11 particles with the inverse-cube repulsion 1/r³ in a periodic 2D cell

11 identical classical particles lie in a periodic cell of area 11, which is a square. They and their images interact by v(r) = 1/r³. Enclose e₀, the least value of the energy per particle e.

Bounds, including those on the frustration, are rounded outwards (lower ones down, upper ones up). Gaps come from the printed bounds.

The edges are 3.317, 3.317, and the wave exp(2πik·x) with indices (n₁ n₂) has k² = q/11, where q = n₁² + n₂². Take Ewald's split v = s + w with s = ∫ exp(−τr²) τ^(1/2) dτ/Γ(3/2) over τ > π, and let a hat denote the Fourier transform. Then e = b + ½ Σ s(r) + ½ Σ m ŵ(k). The first sum is over a particle's partners and images, averaged over particles, and the second over k ≠ 0, with m = |Σ exp(2πik·x)|²/121. The constant is b = [ŵ(0) − w(0)]/2 = 4.1888. Both sums are nonnegative, so e₀ ≥ 4.188.

A Bravais lattice fits if its reciprocal basis has integer indices with determinant ±11. The best found are:
basis | q | first three r (partners) | ½ Σ s | ½ Σ m ŵ | e, at most
(1 3) (3 −2) | 10, 13 | 0.953 (2), 1.087 (2), 1.243 (2) | 0.2035 | 0.1272 | 4.520
(1 2) (4 −3) | 5, 25 | 0.674 (2), 1.348 (2), 1.508 (2) | 1.3574 | 0.5943 | 6.15
(1 1) (6 −5) | 2, 61 | 0.426 (2), 0.853 (2), 1.279 (2) | 10.23 | 2.49 | 17.0
(1 0) (0 11) | 1, 121 | 0.302 (2), 0.603 (2), 0.905 (2) | 35.53 | 5.13 | 44.9
None of 304 numerical descents beats the first.

Following Delsarte and Yudin, move a function g(x) = Σ g_k cos(2πk·x)/11 from the first sum to the second. Both stay nonnegative if g lies below s summed over images and g_k ≥ −ŵ(k), and the bound rises by [g₀ − g(0)]/2. Linear programs find g, and Taylor bounds on boxes prove the inequality. Gaps are relative to the 0.331 between b and the upper bound. Unused waves have g_k = 0, so their ½ Σ m ŵ is dropped, which is listed for the best trial on the same scale. The relaxed (dual) optimum can give an unused wave an impossible m ≤ −0.002, and the first with k² < 5.5 is named.
q up to | waves | lower bound | gap | dropped | violated | seconds
2 | 8 | 4.227 | 89% | 38% | m(2 0) = −0.57 | 0.07
5 | 20 | 4.332 | 57% | 38% | m(2 2) = −0.33 | 0.2
10 | 36 | 4.393 | 38% | 12% | m(4 1) = −0.044 | 0.1
20 | 68 | 4.467 | 16% | under 0.1% | m(4 3) = −0.019 | 0.1
36 | 112 | 4.474 | 14% | under 0.1% | m(6 1) = −0.019 | 0.3
53 | 176 | 4.474 | 14% | under 0.1% | m(7 3) = −0.075 | 0.1
So 4.474 ≤ e₀ ≤ 4.520.

Some waves of the best certificate, with m averaged over those related by symmetry (uncertified; 0 means zero within the solvers' tolerance):
indices | number | q | k | ŵ | ŵ + g_k | m, relaxed | m, trial
(1 0) | 4 | 1 | 0.302 | 4.09 | 4.50 | 0 | 0
(1 1) | 4 | 2 | 0.426 | 2.30 | 2.49 | 0 | 0
(2 0) | 4 | 4 | 0.603 | 0.899 | 0.903 | 0 | 0
(2 1) | 8 | 5 | 0.674 | 0.590 | 0.500 | 0 | 0
(2 2) | 4 | 8 | 0.853 | 0.184 | 0.0490 | 0 | 0
(3 0) | 4 | 9 | 0.905 | 0.127 | 0 | 0.059 | 0
(3 1) | 8 | 10 | 0.953 | 0.0883 | 0 | 0.10 | 0.25
(3 2) | 8 | 13 | 1.087 | 0.0308 | 0 | 0.43 | 0.25
(4 0) | 4 | 16 | 1.206 | 0.0111 | 0 | 0.45 | 0
(4 1) | 8 | 17 | 1.243 | 0.00794 | 0.010 | 0 | 0.25
(3 3) | 4 | 18 | 1.279 | 0.00570 | 0.00096 | 0 | 0
Over all waves, and from unrounded values, the trial's ½ Σ (ŵ + g_k) m is 26% of the gap, with 23% from (4 1), and its pairs' s − g is the rest.

The infinite triangular crystal has e = 4.4464. This cell provably frustrates it, by between 0.027 and 0.074 per particle.